Is Seidl's plan optimal for three particles with a Lorentzian repulsion?

On a continuous line, the unit cells from x = 0 to 10 have constant densities ρ = A 0.1, B 0.1, C 0.15, D 0.2, E 0.3, F 0.45, G 0.75, H 0.45, J 0.3, K 0.2. Pairs at distance d repel with w = 25/(d² + 25). V is the least mean repulsion of any plan, a joint distribution of the 3 positions with density ρ.

Bounds on V are rounded outwards (lower ones down, upper ones up), and percentages come from the printed numbers. Numbers after “at least” are rounded down, and those after “within” up.

With ∫xρ = 17.8 and ∫x²ρ = 120.30, the mean d² of a pair is at most (120.30 − 316.84/3) ≈ 14.7, which would need a fixed centre of mass. As w is falling and convex in d², V ≥ 1.889.

The running totals of ρ are 0.1, 0.2, 0.35, 0.55, 0.85, 1.3, 2.05, 2.5, 2.8, 3. Seidl's plan puts particles where they reach t, t + 1 and t + 2, for t uniform in (0, 1), moving linearly through
t | positions | repulsion, at the unrounded positions
0 | 0, 5.33, 6.93 | 1.717
0.05 | 0.5, 5.44, 7 | 1.789
0.1 | 1, 5.56, 7.11 | 1.859
0.2 | 2, 5.78, 7.33 | 2.016
0.3 | 2.67, 6, 7.56 | 2.115
0.35 | 3, 6.07, 7.67 | 2.168
0.5 | 3.75, 6.27, 8 | 2.271
0.55 | 4, 6.33, 8.17 | 2.293
0.8 | 4.83, 6.67, 9 | 2.293
0.85 | 5, 6.73, 9.25 | 2.271
1 | 5.33, 6.93, 10 | 2.168
Integrating over t gives V ≤ 2.153498. The plan would be optimal if w were convex in d, but w is concave below d ≈ 2.89. The tangent at d = 5 stays under w down to 0, and using it on that stretch makes w convex and gives V ≥ 2.048194. The two differ because neighbours come within 1.56.

A plan on cell centres becomes a continuous one, with the same distances, when all particles slide together across their cells. This one gives V ≤ 2.143:
probability | cells | d | repulsion, rounded
0.05 | AGG | 6, 6, 0 | 0.410 + 0.410 + 1.000 = 1.820
0.05 | AGH | 6, 7, 1 | 0.410 + 0.338 + 0.962 = 1.710
0.1 | BGH | 5, 6, 1 | 0.500 + 0.410 + 0.962 = 1.872
0.15 | CGH | 4, 5, 1 | 0.610 + 0.500 + 0.962 = 2.072
0.15 | DGH | 3, 4, 1 | 0.735 + 0.610 + 0.962 = 2.307
0.05 | DGJ | 3, 5, 2 | 0.735 + 0.500 + 0.862 = 2.097
0.15 | EFJ | 1, 4, 3 | 0.962 + 0.610 + 0.735 = 2.307
0.1 | EGJ | 2, 4, 2 | 0.862 + 0.610 + 0.862 = 2.334
0.05 | EGK | 2, 5, 3 | 0.862 + 0.500 + 0.735 = 2.097
0.15 | FFK | 0, 4, 4 | 1.000 + 0.610 + 0.610 = 2.220

For a lower bound, take any plan and round each coordinate up or down at random, independently and without bias, to a mesh of spacing h. That adds a variance of h²/6 on average, so if w″ ≤ κ the repulsion rises by at most κh²/6 for each pair, or κh²/2 in all. Here w″ peaks at d² = 25, and κ = 0.02 suffices. Whatever the plan, each cell's weight goes equally to its ends, giving node occupations m. So for any potential u on the nodes, the rounded plan costs at least the mesh bound, Σmu + min(repulsion − Σu), minimized over all their configurations. For h = 1, with an optimal u rounded:
x = 0, 1, 2, 3, 4, 5, 6, 7, 8, 9, 10: m = 0.05, 0.1, 0.125, 0.175, 0.25, 0.375, 0.6, 0.6, 0.375, 0.25, 0.1; u = 0, 0.145, 0.325, 0.545, 0.781, 0.99, 1.077, 1.05, 0.901, 0.664, 0.429
Rounded down, Σmu is 2.5399 and the minimum is −0.4257, with particles at 3, 6 and 8.

Finer meshes, with upper bounds from sliding plans across cells of side h (the best of which stands for V in gap/V), give
h | nodes | mesh bound | κh²/2, rounded up | V ≥ | V ≤ | gap/V | time
1 | 11 | 2.114 | 0.010 | 2.104 | 2.143 | 1.8% | 0.01 s
1/2 | 21 | 2.1235 | 0.0025 | 2.1210 | 2.1306 | 0.45% | 0.01 s
1/4 | 41 | 2.12616 | 0.00063 | 2.12553 | 2.12789 | 0.11% | 0.03 s
1/8 | 81 | 2.12681 | 0.00016 | 2.12665 | 2.12726 | 0.029% | 0.08 s
1/16 | 161 | 2.126984 | 0.000040 | 2.126944 | 2.127095 | 0.0071% | 0.5 s
1/32 | 321 | 2.127026 | 0.000010 | 2.127016 | 2.127055 | 0.0018% | 3 s

In the finest mesh plan, particles can coincide, and the centre of mass has variance 0.42, against 0.85 in Seidl's. A particle's mean distance to its nearest neighbour, by its cell, is (uncertified)
cell | A | B | C | D | E | F | G | H | J | K
Seidl's plan | 4.94 | 4.17 | 3.44 | 2.70 | 2.03 | 1.60 | 1.77 | 1.60 | 2.03 | 2.70
mesh plan | 5.78 | 5.33 | 4.21 | 2.96 | 1.47 | 0.59 | 1.06 | 0.95 | 2.42 | 3.94

The best of these bounds are 2.127016 ≤ V ≤ 2.127055, so Seidl's plan is too high by at least 1.2%. Changing the range in w = s/(d² + s), and taking the better of the mesh h = 1/16 and the bounds from Seidl's plan:
s | V ≥ | V ≤ | Seidl's plan | which is
2.25 | 0.7491 | 0.7492 | 0.7492 | optimal, as the tangent at d = 1.5 leaves w unchanged at all its distances
9 | 1.554211 | 1.554489 | 1.555300 | too high by at least 0.052%
64 | 2.5319 | 2.5321 | 2.5628 | too high by at least 1.2%
225 | 2.8317 | 2.8318 | 2.8515 | too high by at least 0.69%